A particle in a polyiamond of 37 triangles

·· ▼A ▲B ·· ▲C ·· ▲D ·· ·· ·· ··
▼E ▲F ▼G ▲H ▼I ▲J ▼K ▲L ·· ·· ··
▲M ▼N ▲O ▼P ▲Q ▼R ▲S ▼T ▲U ▼V ▲W
·· ▲X ▼Y ▲Z ▼a ▲b ▼c ▲d ▼e ·· ··
·· ·· ▲f ▼g ▲h ▼i ▲j ▼k ·· ·· ··

These equilateral triangles of side 1 are joined along their common edges. Bound the lowest eigenvalue λ₁ of the continuum −∇² with hard walls. Then enclose the next levels.

Bounds are rounded outwards (lower ones down, upper ones up), and the tabulated levels μ are rounded down. Gaps and ratios come from the printed bounds.

The area is 37√3/4, so Faber–Krahn gives λ₁ ≥ 1.134. Along the three lattice directions, chord lengths ℓ are at most (6, 5, 5) in Q; (6, 5, 4) in P and R; (5, 5, 4) in a. Each chord costs at least π²/ℓ², |∇ψ|² is 2/3 of the three squared derivatives' sum, and no triangle, listed or not, has a smaller Σ1/ℓ² than the first, so λ₁ ≥ (2π²/3)(1/36 + 1/25 + 1/25) ≥ 0.7091.

Crouzeix–Raviart functions are linear on each triangle and match only at edge midpoints. Their lowest level μ obeys μu = 16u − 4s, where s sums u over the other edges of an edge's two triangles. By Collatz–Wielandt, the largest s/u for any positive u on the 44 inner edges bounds μ from below:

edge | u | s | s/u ≤
AB | 9 | 30 | 3.334
BG | 30 | 9 + 41 + 59 = 109 | 3.634
CI | 35 | 65 + 64 = 129 | 3.686
DK | 23 | 54 + 31 = 85 | 3.696
EF | 22 | 41 + 40 = 81 | 3.682
FG | 41 | 30 + 22 + 40 + 59 = 151 | 3.683
FN | 40 | 22 + 41 + 27 + 58 = 148 | 3.700
GH | 59 | 30 + 41 + 65 + 82 = 218 | 3.695
HI | 65 | 35 + 59 + 82 + 64 = 240 | 3.693
HP | 82 | 59 + 65 + 81 + 96 = 301 | 3.671
IJ | 64 | 35 + 65 + 54 + 82 = 236 | 3.688
JK | 54 | 23 + 64 + 82 + 31 = 200 | 3.704
JR | 82 | 64 + 54 + 97 + 86 = 301 | 3.671
KL | 31 | 23 + 54 + 36 = 113 | 3.646
LT | 36 | 31 + 64 + 38 = 133 | 3.695
MN | 27 | 40 + 58 = 98 | 3.630
NO | 58 | 40 + 27 + 81 + 64 = 212 | 3.656
OP | 81 | 82 + 58 + 64 + 96 = 300 | 3.704
OY | 64 | 58 + 81 + 34 + 62 = 235 | 3.672
PQ | 96 | 82 + 81 + 97 + 96 = 356 | 3.709
QR | 97 | 82 + 96 + 96 + 86 = 360 | 3.712
Qa | 96 | 96 + 97 + 79 + 83 = 355 | 3.698
RS | 86 | 82 + 97 + 64 + 76 = 319 | 3.710
ST | 64 | 36 + 86 + 76 + 38 = 236 | 3.688
Sc | 76 | 86 + 64 + 74 + 56 = 280 | 3.685
TU | 38 | 36 + 64 + 18 + 23 = 141 | 3.711
UV | 18 | 38 + 23 + 5 = 66 | 3.667
Ue | 23 | 38 + 18 + 29 = 85 | 3.696
VW | 5 | 18 | 3.600
XY | 34 | 64 + 62 = 126 | 3.706
YZ | 62 | 64 + 34 + 79 + 52 = 229 | 3.694
Za | 79 | 96 + 62 + 52 + 83 = 293 | 3.709
Zg | 52 | 62 + 79 + 22 + 29 = 192 | 3.693
ab | 83 | 96 + 79 + 74 + 59 = 308 | 3.711
bc | 74 | 76 + 83 + 59 + 56 = 274 | 3.703
bi | 59 | 83 + 74 + 32 + 29 = 218 | 3.695
cd | 56 | 76 + 74 + 29 + 28 = 207 | 3.697
de | 29 | 23 + 56 + 28 = 107 | 3.690
dk | 28 | 56 + 29 + 16 = 101 | 3.608
fg | 22 | 52 + 29 = 81 | 3.682
gh | 29 | 52 + 22 + 32 = 106 | 3.656
hi | 32 | 59 + 29 + 29 = 117 | 3.657
ij | 29 | 59 + 32 + 16 = 107 | 3.690
jk | 16 | 28 + 29 = 57 | 3.563

So μ ≥ 16 − 4×360/97 = 112/97, from QR. Liu's bound 1/λ₁ ≤ 1/μ + (0.1893h)² allows for what such functions miss on triangles of side h. With h = 1 it gives λ₁ ≥ 1.108. From above, take a continuous piecewise linear ψ with these values on the lattice with h = 1/2, where dots lie on the wall:

     ·   ·   ·       ·       ·
       ·   0   ·   ·   ·   ·   ·
 ·   ·   ·   2   ·   3   ·   2   ·
   ·   1   4   6   8   8   8   5   ·
     ·   4   8  12  14  14  11   6   ·   ·   ·
   ·   2   6  12  16  17  16  12   7   2   0   ·
 ·   ·   ·   8  14  17  18  15  10   5   ·   ·   ·
       ·   3   8  14  16  15  12   6   ·
     ·   ·   ·   7  11  12  10   6   ·
           ·   2   5   6   6   4   ·
         ·   ·   ·   ·   ·   ·   ·

With Σψ² = 4962 and Σψψ′ = 13471 over neighbouring pairs, λ₁ ≤ 32(14886 − 13471)/(14886 + 13471) ≤ 1.597. On finer meshes, the same two methods give:

h | edges | μ | lower | upper | gap/upper | time
1/2 | 199 | 1.373 | 1.356 | 1.584 | 14% | 10 ms
1/4 | 842 | 1.4288 | 1.424 | 1.511 | 5.8% | 30 ms
1/8 | 3460 | 1.451 | 1.449 | 1.484 | 2.4% | 80 ms
1/16 | 14024 | 1.460 | 1.459 | 1.474 | 1.0% | 1.9 s (also bounding λ₂ to λ₉)

The finest mesh also proves λ₂ ≥ ρ = 3.27. For a normalized trial state u of energy Λ < ρ and a field σ with div σ = −Λu, let η² = ∫|σ − ∇u|². Lehmann–Goerisch gives 1/λ₁ ≤ 1/Λ + ρη²/(Λ²(ρ − Λ)).

degree | triangles | η² | lower | upper Λ | gap/upper | time
2 | 148 | 0.026 | 1.438 | 1.4851 | 3.2% | 20 ms
4 | 148 | 0.0069 | 1.458 | 1.4711 | 0.89% | 40 ms
2 | 308, graded | 0.00344 | 1.4636 | 1.4699 | 0.43% | 40 ms
4 | 468, graded | 3.19×10⁻⁵ | 1.466818 | 1.466876 | 0.0040% | 0.1 s

With λ₆ ≥ 7.71 and five trial states of degree 4, the matrix form of the same bound gives:

level | Liu, h = 1/16 | lower | upper | upper over λ₁'s
2 | 3.276 | 3.29263 | 3.29289 | 2.24
3 | 3.981 | 3.99964 | 3.99999 | 2.73
4 | 5.598 | 5.62300 | 5.62371 | 3.83
5 | 6.763 | 6.8006 | 6.8033 | 4.64